Building Bazley's bound for ¹A′, ³A′ and ³A″ in BeLiHe⁷⁺ (isosceles triangle with apex angle 90°, R = 0.8 bohr)

Two electrons move in the continuum around fixed nuclei: Be and Li are each a distance R from He, at an angle of 90°, where R = 0.8. In atomic units Ĥ = h₁ + h₂ + 1/r₁₂, with h = −∇²/2 − 4/r_Be − 2/r_He − 3/r_Li. Energies omit the nuclear repulsion, 6/0.8 + 8/0.8 + 12/1.131 ≈ 28.11. The point group is Cs, with Be at (0.52, 0, 0), He at (−0.17, −0.41, 0) and Li at (−0.58, 0.27, 0). In each of the sectors ¹A′ (totally symmetric), ³A′ and ³A″ (transforming like z), the levels are E₀ ≤ E₁ ≤ …, with each multiplet counted once. Which configurations carry the lower bound on E₀?

Bounds are rounded outwards (lower ones down, upper ones up). Gaps and percentages come from the printed numbers.

The states of h below −3.21 are counted by the eigenvalues above 1 of its Birman–Schwinger kernel. Expanding that in 1518 Sturmians, with a bound on the rest, shows that eigenvalue number 14 is at most 0.962, so there are only 13: 9×a′ + 4×a″. Gaussian orbitals |i⟩ approximate those, and 9×a′ + 3×a″ more, marked °, allow for correlation. Bounds on their residuals prove h ≥ Σ eᵢ|i⟩⟨i| − 3.21(1 − P), where P projects on all 25. These are the main ones used below, with their radius about the centre of charge, their mean inverse distance from each kind of centre (which shows where they sit) and their e:

orbital | √⟨r²⟩ | ⟨1/r_Be⟩ | ⟨1/r_He⟩ | ⟨1/r_Li⟩ | e
1a′ | 0.606 | 3.58 | 1.52 | 1.09 | −13.514
2a′ | 0.732 | 1.54 | 1.55 | 2.67 | −10.569
3a′ | 0.821 | 1.26 | 2.20 | 1.51 | −7.852
1a″ | 0.964 | 1.20 | 1.16 | 1.02 | −6.480
4a′ | 1.1 | 1.28 | 1.07 | 1.25 | −5.594
5a′ | 1.3 | 1.15 | 0.82 | 0.83 | −5.211
2a″ | 1.3 | 0.94 | 0.85 | 0.95 | −4.390
7a′ | 1.6 | 0.84 | 0.73 | 0.90 | −4.257
4a″ | 2.0 | 0.65 | 0.65 | 0.60 | −3.344
10a′° | 1.3 | 1.27 | 1.15 | 1.50 | −2.767
11a′° | 1.3 | 1.86 | 1.11 | 1.29 | −2.361
16a′° | 1.4 | 1.83 | 1.11 | 1.58 | −1.457
7a″° | 1.5 | 1.32 | 1.11 | 0.97 | −1.053

Without repulsion a configuration has its bare energy, the sum of its e. A state with an electron outside P is only known to lie above −13.514 − 3.21 = −16.724, a ceiling on every bound from these orbitals. Bazley's projection restores part of the repulsion: by Cauchy–Schwarz, 1/r₁₂ is at least the operator that is (Q r₁₂ Q)⁻¹ on a set Q of configurations and 0 elsewhere, so that replacement lowers every level. A bound is set either by an eigenvalue of the matrix inside Q or by something left outside. Q starts from the lowest configuration. Each later step adds the lowest one outside if that holds the bound down, and otherwise the one that gains most at that step. The first few give a certificate: with their bare energies D on a diagonal and a rounded matrix M ≥ Q r₁₂ Q, completing squares in D + M⁻¹ − x leaves as many negative ones as there are eigenvalues below x. That is done with the exact M⁻¹ and shown rounded, without terms under 0.0005, and rounding M and x can leave it a little below the table's row for the same configurations. The conclusions use each table's last row, and not these short certificates.

¹A′ has 18·19/2 (a′⊗a′) + 7·8/2 (a″⊗a″) = 199 configurations. From above, 256 correlated Gaussians give −24.9970, which leaves 2.0310 to recover from bare (1a′)².

added to Q | its bare energy | bound set by | E₀ ≥ | recovered
(1a′)² | −13.514 − 13.514 = −27.028 | Q's matrix | −25.418 | 79.3%
1a′ 2a′ | −13.514 − 10.569 = −24.083 | Q's matrix | −25.370 | 81.6%
1a′ 5a′ | −13.514 − 5.211 = −18.725 | Q's matrix | −25.336 | 83.3%
1a′ 11a′° | −13.514 − 2.361 = −15.875 | Q's matrix | −25.305 | 84.8%
(2a′)² | −10.569 − 10.569 = −21.138 | Q's matrix | −25.279 | 86.1%
1a′ 16a′° | −13.514 − 1.457 = −14.971 | Q's matrix | −25.265 | 86.8%
1a′ 7a′ | −13.514 − 4.257 = −17.771 | Q's matrix | −25.252 | 87.4%
all 199 |  | Q's matrix | −25.137 | 93.1%

For the first three, with x = −25.34:

rows of M | rows of M⁻¹, to four decimals | diagonal of D + M⁻¹ − x
0.622  −0.173  −0.131 | 1.7407  0.3430  0.1786 | 0.0527
−0.173  0.878  0.000 | 0.3430  1.2065  0.0352 | 2.4635
−0.131  0.000  1.277 | 0.1786  0.0352  0.8014 | 7.4164

The quadratic form is about 7.416(v₃ + 0.024v₁ + 0.005v₂)² + 2.463(v₂ + 0.139v₁)² + 0.0009v₁². Outside Q nothing is below 1a′ 3a′ at −21.366, so E₀ ≥ −25.34, against the table's −25.336.

³A′ has 18·17/2 (a′⊗a′) + 7·6/2 (a″⊗a″) = 174 configurations. From above, 256 correlated Gaussians give −23.0646, which leaves 1.0184 to recover from bare 1a′ 2a′.

added to Q | its bare energy | bound set by | E₀ ≥ | recovered
1a′ 2a′ | −13.514 − 10.569 = −24.083 | Q's matrix | −23.171 | 89.6%
2a′ 4a′ | −10.569 − 5.594 = −16.163 | Q's matrix | −23.153 | 91.3%
1a′ 4a′ | −13.514 − 5.594 = −19.108 | Q's matrix | −23.144 | 92.2%
2a′ 10a′° | −10.569 − 2.767 = −13.336 | Q's matrix | −23.135 | 93.1%
1a′ 7a′ | −13.514 − 4.257 = −17.771 | Q's matrix | −23.130 | 93.6%
1a′ 16a′° | −13.514 − 1.457 = −14.971 | Q's matrix | −23.124 | 94.2%
1a′ 10a′° | −13.514 − 2.767 = −16.281 | Q's matrix | −23.121 | 94.5%
all 174 |  | Q's matrix | −23.089 | 97.6%

For the first three, with x = −23.145:

rows of M | rows of M⁻¹, to four decimals | diagonal of D + M⁻¹ − x
1.097  −0.176  −0.123 | 0.9435  0.1290  0.1003 | 0.0055
−0.176  1.280  0.009 | 0.1290  0.7989  0.0076 | 7.7809
−0.123  0.009  1.146 | 0.1003  0.0076  0.8833 | 4.9203

The quadratic form is about 7.781(v₂ + 0.017v₁ + 0.001v₃)² + 4.920(v₃ + 0.020v₁)² + 0.0013v₁². Outside Q nothing is below 1a′ 3a′ at −21.366, so E₀ ≥ −23.145, against the table's −23.144.

³A″ has 18·7 (a′⊗a″) = 126 configurations. From above, 256 correlated Gaussians give −18.9493, which leaves 1.0447 to recover from bare 1a′ 1a″.

added to Q | its bare energy | bound set by | E₀ ≥ | recovered
1a′ 1a″ | −13.514 − 6.480 = −19.994 | Q's matrix | −19.077 | 87.8%
1a′ 4a″ | −13.514 − 3.344 = −16.858 | Q's matrix | −19.057 | 89.7%
1a′ 7a″° | −13.514 − 1.053 = −14.567 | Q's matrix | −19.041 | 91.2%
1a″ 5a′ | −6.480 − 5.211 = −11.691 | Q's matrix | −19.032 | 92.1%
2a′ 2a″ | −10.569 − 4.390 = −14.959 | Q's matrix | −19.025 | 92.8%
1a′ 2a″ | −13.514 − 4.390 = −17.904 | Q's matrix | −19.018 | 93.4%
1a″ 11a′° | −6.480 − 2.361 = −8.841 | Q's matrix | −19.013 | 93.9%
all 126 |  | Q's matrix | −18.976 | 97.4%

For the first three, with x = −19.042:

rows of M | rows of M⁻¹, to four decimals | diagonal of D + M⁻¹ − x
1.090  −0.233  −0.118 | 0.9646  0.1502  0.1387 | 0.0126
−0.233  1.953  −0.494 | 0.1502  0.5874  0.2272 | 2.7714
−0.118  −0.494  1.355 | 0.1387  0.2272  0.8329 | 5.3079

The quadratic form is about 5.308(v₃ + 0.026v₁ + 0.043v₂)² + 2.762(v₂ + 0.052v₁)² + 0.0014v₁². Outside Q nothing is below 1a′ 2a″ at −17.904, so E₀ ≥ −19.042, against the table's −19.041.

Taking out of the full Q every configuration with an orbital of one symmetry lowers the bounds by:

orbitals | ¹A′ | ³A′ | ³A″
a′ | 1.891 (to bare (1a′)²) | 0.994 (to bare 1a′ 2a′) | 1.018 (to bare 1a′ 1a″)
a″ | 0.023 | 0.002 | 1.018 (to bare 1a′ 1a″)

The full bounds took 17 s. In the vector that attains each (uncertified), the slack comes from the projected repulsion and from replacing h by e. Those two parts reach from the unrounded bound up to that vector's own true energy, and so need not add up to the gap to the Gaussians' upper bound. That gap is also given relative to the ionization energy (the ion's ground energy, from a separate trial function, less this level's upper bound: −13.504 + 24.997 = 11.493 for ¹A′, −13.504 + 23.064 = 9.560 for ³A′, −13.504 + 18.949 = 5.445 for ³A″).

sector | leading weights | true − projected repulsion | ⟨h₁ + h₂⟩ − bare | gap
¹A′ | (1a′)² 0.966, 1a′ 2a′ 0.028, (2a′)² 0.0023 | 1.8937 − 1.7580 = 0.1357 | 0.0203 | 0.1400 (1.2%)
³A′ | 1a′ 2a′ 0.997, 1a′ 3a′ 0.00069, 1a′ 4a′ 0.00056 | 0.9890 − 0.9802 = 0.0088 | 0.0158 | 0.0244 (0.26%)
³A″ | 1a′ 1a″ 0.990, 1a′ 2a″ 0.0036, 1a′ 4a″ 0.0034 | 1.0040 − 0.9870 = 0.0170 | 0.0127 | 0.0267 (0.49%)